Quantum Max Cut on a graph with 6 vertices and 12 edges

On 6 qubits, hᵢⱼ = (1 − SWAPᵢⱼ)/2 projects on a singlet. Bound the top eigenvalue λ of Σ hᵢⱼ over the 12 edges 1–2, 1–4, 1–5, 2–3, 2–5, 2–6, 3–4, 3–5, 3–6, 4–5, 4–6, 5–6.

Bounds are rounded outwards (lower ones down, upper ones up). Percentages come from the printed bounds, and the share of λ that the matching achieves is rounded down.

Any state's score bounds λ from below. A maximum cut, {1,3,6} | {2,4,5}, misses 2–5, 3–6, 4–5, and scores 9/2 as a product state. Singlets on the matching 1–5, 2–6, 3–4 leave 1/4 on the other edges, and score 3 + 9/4 = 5.25.

From above, a star of d edges has Σh ≤ (d+1)/2, so the positive parts of 2⟨h⟩ − 1 form a fractional matching. Its dual, yᵢ + yⱼ ≥ 1 with y = 1/2 on every vertex, gives λ ≤ (12 + 3)/2 = 7.5.

Squares of Hermitian operators are nonnegative, and expand by h² = h and {hᵢⱼ, hᵢₖ} = (hᵢⱼ + hᵢₖ − hⱼₖ)/2. Images are under the 4 symmetries generated by (3 6) and (2 4).
  (2 − (h₁₂ + h₁₄ + h₁₅))² = 4 − 2(h₁₂ + h₁₄ + h₁₅) − 0.5(h₂₄ + h₂₅ + h₄₅), weight 1
  (2 − (h₁₂ + h₂₃ + h₂₅ + h₂₆))² = 4 − 1.5(h₁₂ + h₂₃ + h₂₅ + h₂₆) − 0.5(h₁₃ + h₁₅ + h₁₆ + h₃₅ + h₃₆ + h₅₆), weight 1, 2 images
  (2 − (h₂₃ + h₃₄ + h₃₅ + h₃₆))² = 4 − 1.5(h₂₃ + h₃₄ + h₃₅ + h₃₆) − 0.5(h₂₄ + h₂₅ + h₂₆ + h₄₅ + h₄₆ + h₅₆), weight 1, 2 images
  (2 − (h₁₅ + h₂₅ + h₃₅ + h₄₅ + h₅₆))² = 4 − (h₁₅ + h₂₅ + h₃₅ + h₄₅ + h₅₆) − 0.5(h₁₂ + h₁₃ + h₁₄ + h₁₆ + h₂₃ + h₂₄ + h₂₆ + h₃₄ + h₃₆ + h₄₆), weight 1
The weighted sum is ≥ 0, with constant 4 + 2×4 + 2×4 + 4 = 24. Dropping non-edges, each coefficient of −h should reach 4:
  1–2, 1–4: 2 + 1.5 + 0.5 = 4
  1–5: 2 + 2×0.5 + 1 = 4
  2–3, 2–6, 3–4, 4–6: 2×1.5 + 2×0.5 = 4
  2–5, 4–5: 3×0.5 + 1.5 + 1 = 4
  3–5, 5–6: 3×0.5 + 1.5 + 1 = 4
  3–6: 3×0.5 + 2×1.5 = 4.5
So λ ≤ 24/4 = 6.

An eigenstate of total spin 0 attains this, so λ = 6 exactly, and the stars are 25% off. At level k of a hierarchy, a semidefinite program finds the best sum of squares of degree-k polynomials in Paulis or swaps:
  Pauli level 1 (8 moments): λ ≤ 7.5001, 25% off
  swap level 1 (25 moments): λ ≤ 6.00001, <0.001% off

Total spin 3 scores 0. For each lower total spin S, the top eigenvalue, and its bound from swap level 1 with ⟨hS²⟩ = S(S+1)⟨h⟩ imposed:
  S = 2, irrep [5,1], dimension 6 − 1 = 5: 3; bound 3.001
  S = 1, irrep [4,2], dimension 15 − 6 = 9: 5; bound 5.001
  S = 0, irrep [3,3], dimension 20 − 15 = 5: 6; bound 6.001
Only S = 0 has a bound reaching λ.

By the printed squares alone, the matching achieves 5.25/6 ≥ 87.5% of λ.